Bounds from concavity in the Hubbard model on a two-dimensional net with triangles, four-rings, hexagons and four sites per cell at n = 1

Spin-½ electrons move on an infinite two-dimensional lattice with sites A, B, C and D in each cell. Each cell's bonds, with the far end's cell offset in brackets, are of five types:
  α: A–B, B–C
  β: A–C
  γ: A–D, C–D
  δ: A–B(1,0), B–C(1,0)
  ζ: C–A(1,1)
Coordination numbers are 5 for A and C, 4 for B, and 2 for D.

  H = −Σ_bonds t T_ij + Σ_sites U d_i,

with T_ij = Σ_σ (c†_iσ c_jσ + h.c.), n_i = n_i↑ + n_i↓ and d_i = n_i↑ n_i↓. Here t = 1 and U = 6. There is n = 1 electron per site, and e is the ground-state energy per site. What do energy bounds at other values of U prove about w = ⟨∂H/∂U⟩ per site, in any ground state at U = 6?

Bounds on e and w are rounded outwards (lower ones down, upper ones up). Gaps come from the printed numbers.

Here w = 0.5⟨d_i on A and C⟩ + 0.25⟨d_i on B⟩ + 0.25⟨d_i on D⟩, averaged over equivalent terms. The ground state at U = 6 is a trial state at any other U, so e(U) ≤ e(6) + (U − 6)w. A lower bound at a larger U therefore limits w from below, and one at a smaller U from above.

Lower bounds come from Anderson's argument. In a symmetry-averaged state equivalent terms have equal means, so one cell of H − μ Σ n_i has the same mean as any cluster operator h with the same total coefficient for each type of term. That mean is at least the lowest level of h over all particle numbers, or the sum of these if several clusters share h. The equivalent sites are A ~ C. The coefficients are optimized on the sites A00 B00 C00 D00 (I) and B00 C10 D10 A21 (II), and then on C00 B01 A11 B11 C11 D11 B21 A22, in 5 s a point. Sites are named by position, so B10 is site B of cell (1,0). Upper bounds are from mean-field states or strips in matrix-product states of bond dimension up to 64. The gap between the two is given relative to the energy that the upper bound gains over uncorrelated sites, filled at random so as to minimize just the on-site terms. These have energy 0.

At U = 6, with sites numbered from 1 as listed, the coefficients on four sites, at μ = 3.34, round to
  h on I = −2(T_12 + T_23)/2 − T_13 − 1.36(T_14 + T_34)/2 + 4.4(d_1 + d_3)/2 + 2.7 d_2 + 5.71 d_4 − 3.06(n_1 + n_3)/2 − 1.6 n_2 − 3.11 n_4.
  h on II = −0.64 T_23 − 2 T_12 − T_24 + 7.72 d_2 − 0.12 d_4 + 3.3 d_1 + 0.29 d_3 − 3.69 n_2 + 0.07 n_4 − 1.74 n_1 − 0.23 n_3.
With 0, 1, 2, … electrons the lowest levels are about 0.00, −4.18, −7.82, −9.836, −9.864, −9.36, −7.84, −5.73, −2.73 on I; 0.00, −5.14, −7.96, −8.203, −8.205, −8.206, −8.12, −5.34, 0.01 on II. The proved minima give e ≥ [−9.8638 − 8.2059 + 3.34 × 4]/4 ≥ −1.178.

At U = 12, the coefficients on four sites, at μ = 5.64, round to
  h on I = −2(T_12 + T_23)/2 − T_13 − 1.29(T_14 + T_34)/2 + 8.29(d_1 + d_3)/2 + 6.04 d_2 + 10.5 d_4 − 3.45(n_1 + n_3)/2 − 2.7 n_2 − 4.81 n_4.
  h on II = −0.71 T_23 − 2 T_12 − T_24 + 15.82 d_2 − 0.11 d_4 + 5.96 d_1 + 1.5 d_3 − 7.88 n_2 + 0.05 n_4 − 2.94 n_1 − 0.83 n_3.
The levels are about 0.00, −5.28, −9.48, −12.12, −12.271, −10.47, −7.16, −3.00, 2.91 on I; 0.00, −8.75, −12.40, −13.216, −13.220, −13.225, −12.56, −8.84, −0.03 on II. The proved minima give e ≥ [−12.2714 − 13.2250 + 5.64 × 4]/4 ≥ −0.735. A separate certificate, not shown, has less rounded coefficients, and its own minima over all particle numbers give −0.733.

The table's other lower bounds, including all those on 8 sites, come from separate certificates that are not shown. Unless stated otherwise, what follows uses the better lower bound in each row.
U | lower bound, 4 sites | lower bound, 8 sites | upper bound | gap
0 | −2.241 | −1.785 | – | –
1.5 | −1.863 | −1.480 | – | –
3 | −1.578 | −1.229 | −0.915 | 34%
4.5 | −1.356 | −1.023 | – | –
6 | −1.178 | −0.857 | −0.556 | 54%
9 | −0.913 | −0.622 | – | –
12 | −0.733 | −0.478 | −0.305 | 57%
18 | −0.515 | −0.322 | – | –
24 | −0.393 | −0.242 | – | –

The chords from U = 6 are:
  to 0: w ≤ (−0.556 + 1.785)/6 ≤ 0.205
  to 1.5: w ≤ (−0.556 + 1.480)/4.5 ≤ 0.206
  to 3: w ≤ (−0.556 + 1.229)/3 ≤ 0.225
  to 4.5: w ≤ (−0.556 + 1.023)/1.5 ≤ 0.312
  to 9: w ≥ (−0.622 + 0.556)/3 ≥ −0.022
  to 12: w ≥ (−0.478 + 0.556)/6 ≥ 0.013
  to 18: w ≥ (−0.322 + 0.556)/12 ≥ 0.019
  to 24: w ≥ (−0.242 + 0.556)/18 ≥ 0.017
So 0.019 ≤ w ≤ 0.205, from U = 18 and 0. The trial state has 0.072 (uncertified). With four sites the range is 0.009 to 0.281. The short chord to 9 is not the best, and over so small a step the gap 0.301 amounts to 0.10 in w.

At U = 3 the best chords go to 9 and 0: w ≥ (−0.622 + 0.915)/6 ≥ 0.048 and w ≤ (−0.915 + 1.785)/3 ≤ 0.290, against 0.186 in the trial state.
At U = 12 the best chords go to 24 and 6: w ≥ (−0.242 + 0.305)/12 ≥ 0.005 and w ≤ (−0.305 + 0.857)/6 ≤ 0.092, against 0.023 in the trial state.
These two ranges overlap, so they do not prove that w changes at all. Concavity also fills in the table: e(7.5) is at least the average of −0.857 and −0.622, so at least −0.740, and at most −0.556 + 1.5 × (0.205) ≤ −0.248.